Choosing moments to bound the energy of butalene in the Pariser–Parr–Pople model

The molecule is C₆H₄, with the SMILES C1=CC2=C1C=C2. Its six carbons, numbered in that order, have one π orbital each, and the seven bonds are 1–2–3–4–5–6, 1–4 and 3–6. The Hamiltonian is H = −t Σ hᵢⱼ + U Σ nᵢ↑nᵢ↓ + Σ Vᵢⱼ(nᵢ − 1)(nⱼ − 1), where hᵢⱼ = Σσ (c†ᵢσ cⱼσ + h.c.) hops along a bond. Here t = 2.4 eV and U = 11.26 eV. The geometry is idealized as flat, with bonds of 1.4 Å and regular rings. The last sum has each pair of atoms once. At r Å apart, Vᵢⱼ is Ohno's form U/√(1 + (Ur/14.4)²) rounded to 0.01 eV, which at the shortest distances gives 7.59 eV at 1.40 Å, 6.11 eV at 1.98 Å and 4.68 eV at 2.80 Å.

E₀ is the lowest energy of this finite lattice model with six π electrons. Which of 11 families of constraints raise a lower bound on it most?

Bounds are rounded outwards (lower ones down, upper ones up). Unless stated otherwise, gaps and percentages come from the printed numbers.

The Hückel levels are ±5.794, ±2.400 and ±0.994 eV, so six free electrons close a shell below a gap of 1.988 eV, at a total of −18.38 eV. With the interaction, the best determinant found, which breaks spin symmetry with |n↑ − n↓| up to 0.37, gives E₀ ≤ −12.1767 eV, and a Lanczos vector of spin 0 over 400 determinants gives E₀ ≤ −13.2135 eV. Their difference, 1.0368 eV, serves as the correlation energy.

A ground state makes the matrix ⟨A†B⟩ positive semidefinite for A, B in any list of operators, and has ⟨A†(Σnᵢ − 6)⟩ = 0, so the least ⟨H⟩ under these conditions is a lower bound. The first list has 1, cᵢσ, nᵢ, nᵢ↑nᵢ↓, cᵢ↑cᵢ↓, the spins Sᵢ and their adjoints. Averaging over spin rotations, particle–hole conjugation and the four permutations of the atoms that preserve H leaves 30 unknown moments, and the bound is −18.3765 eV, which up to rounding is no better than dropping the interaction. No state has the optimal moments found. They make atom 3 empty, single and double with probabilities p₀ = 0.000, p₁ = 1.000 and p₂ = 0.000, for which Cauchy–Schwarz limits √(⟨h₂₃⟩² + ⟨h₃₄⟩² + ⟨h₃₆⟩²) to √(8p₁)(√p₀ + √p₂) = 0.00, yet they have √(1.414² + 0.000² + 1.414²) = 2.00.

At atom 3 the equations of motion are
  [c₃↑, H] = −2.4c₂↑ − 2.4c₄↑ − 2.4c₆↑ + 11.26n₃↓c₃↑ + φc₃↑,
  [n₃↓c₃↑, H] = 11.26n₃↓c₃↑ + φn₃↓c₃↑ − 2.4(n₃↓c₂↑ − S⁻₃c₂↓ + c†₂↓c₃↑c₃↓) − 2.4(n₃↓c₄↑ − S⁻₃c₄↓ + c†₄↓c₃↑c₃↓) − 2.4(n₃↓c₆↑ − S⁻₃c₆↓ + c†₆↓c₃↑c₃↓),
where φ = 7.59(n₂ − 1) + 7.59(n₄ − 1) + 7.59(n₆ − 1) + 6.11(n₁ − 1) + … is the potential of the other atoms.
They suggest some of these 11 candidates, each taken together with adjoints, spin-rotated images and i ↔ j:
- Hubbard operators: nᵢ↓cᵢ↑ on the 6 atoms
- spin-flip hops: c†ᵢ↑cⱼ↓ on the 7 bonds
- singlet pairs: cᵢ↑cⱼ↓ − cᵢ↓cⱼ↑ on the 7 bonds
- spin-dressed electrons: Sᶻᵢcⱼ↑ + S⁻ᵢcⱼ↓ on the 7 bonds
- charge-dressed electrons: nᵢcⱼ↑ on the 7 bonds
- pair-dressed holes: c†ⱼ↓cᵢ↑cᵢ↓ on the 7 bonds
- electron triples: cᵢ↑cᵢ↓cⱼ↑ on the 7 bonds
- spin twists: Sᵢ×Sⱼ on the 7 bonds
- distant hops: c†ᵢσ cₖσ′ on the 6 pairs i, k two bonds apart
- distant pairs: cᵢσ cₖσ′ on the 6 pairs i, k two bonds apart
- three-site operators: the spin-½ parts of c†cc, one factor per atom, on the 10 connected triples

Each round tries every candidate left. The table gives the share of the remaining gap that it closes, and the best is kept. A row ends when its family is kept. Nothing tried in round 6 reaches 2%, so we stop there. Figures for sets whose bounds aren't printed use unrounded values.

candidate | round 1 | round 2 | round 3 | round 4 | round 5 | round 6
Hubbard operators | 50%
spin-flip hops | 0% | 0% | 0% | 53% | 9% | 0%
singlet pairs | 23% | 0% | 0% | 2% | 16% | 0%
spin-dressed electrons | 0% | 4% | 38% | 80%
charge-dressed electrons | 41% | 72%
pair-dressed holes | 24% | 1% | 25% | 46% | 61%
electron triples | 0% | 1% | 0% | 0.5% | 0.3% | 0%
spin twists | 0% | 0% | 0% | 14% | 0% | 0%
distant hops | 0% | 0.3% | 0% | 38% | 0.4% | 1%
distant pairs | 0% | 0% | 0% | 0.5% | 0% | 0%
three-site operators | 0% | 5% | 56%

round | added | moments | largest block | seconds for the kept set | E₀ ≥ | gap/correlation energy
1 | Hubbard operators | 37 | 4 | 0.07 | −15.8092 | 250%
2 | charge-dressed electrons | 62 | 8 | 0.07 | −13.9423 | 70%
3 | three-site operators | 235 | 23 | 0.5 | −13.5344 | 31%
4 | spin-dressed electrons | 278 | 27 | 0.7 | −13.2775 | 6.2%
5 | pair-dressed holes | 324 | 31 | 0.8 | −13.2387 | 2.4%

The three-site operators work together with the charge-dressed electrons: they raise the bound by 0.119 eV in round 2, but by 0.4079 eV in round 3. Once the spin-dressed electrons are in, the gain from spin-flip hops falls from 0.169 eV to 0.006 eV. Leaving one family out of the final set multiplies its gap by 3.2 (Hubbard operators), 64 (charge-dressed electrons), 13 (three-site operators), 6.9 (spin-dressed electrons) and 2.5 (pair-dressed holes).

Here are some uncertified moments of the optima found, beside the symmetry-averaged trial state's. Spin correlations are left out where the energy needn't fix them yet.

moment | round 1 | round 2 | round 5 | trial state
⟨n₁↑n₁↓⟩ | 0.182 | 0.153 | 0.179 | 0.181
⟨n₃↑n₃↓⟩ | 0.209 | 0.164 | 0.190 | 0.192
⟨h₁₂⟩ | 1.005 | 1.075 | 0.996 | 1.000
⟨h₁₄⟩ | 1.345 | 1.200 | 1.309 | 1.315
⟨h₃₄⟩ | 0.115 | 0.211 | 0.014 | 0.002
⟨S₁·S₂⟩ | – | – | −0.161 | −0.160
⟨S₁·S₄⟩ | – | – | −0.264 | −0.262
⟨S₃·S₄⟩ | – | – | −0.043 | −0.042

The mean occupations per one-electron orbital, each rounded on its own, are:

level | round 1 | round 2 | round 5 | trial state
−5.794 | 1.998 | 1.989 | 1.978 | 1.979
−2.400 | 1.968 | 1.901 | 1.898 | 1.902
−0.994 | 1.904 | 1.709 | 1.873 | 1.880
0.994 | 0.096 | 0.291 | 0.127 | 0.120
2.400 | 0.032 | 0.099 | 0.102 | 0.098
5.794 | 0.002 | 0.011 | 0.022 | 0.021

With the multipliers checked in interval arithmetic, the families kept give −13.2387 ≤ E₀ ≤ −13.2135 eV. For the plain Hubbard model on the same graph, in units of t, here is the bracket with the first list and Hubbard operators, and the share of it that one more family closes.

model | Hubbard, U = 1t | Hubbard, U = 2t | Hubbard, U = 4t
E₀ ≤ | −6.281 | −5.159 | −3.619
E₀ ≥ | −6.384 | −5.466 | −4.220
spin-flip hops | 0% | 0% | 0%
singlet pairs | 0% | 0% | 0%
spin-dressed electrons | 60% | 61% | 60%
charge-dressed electrons | 23% | 18% | 16%
pair-dressed holes | 8% | 6% | 5%
electron triples | 0% | 0% | 0%
spin twists | 0% | 0% | 0%
distant hops | 0% | 0% | 0%
distant pairs | 0% | 0% | 0%
three-site operators | 35% | 24% | 18%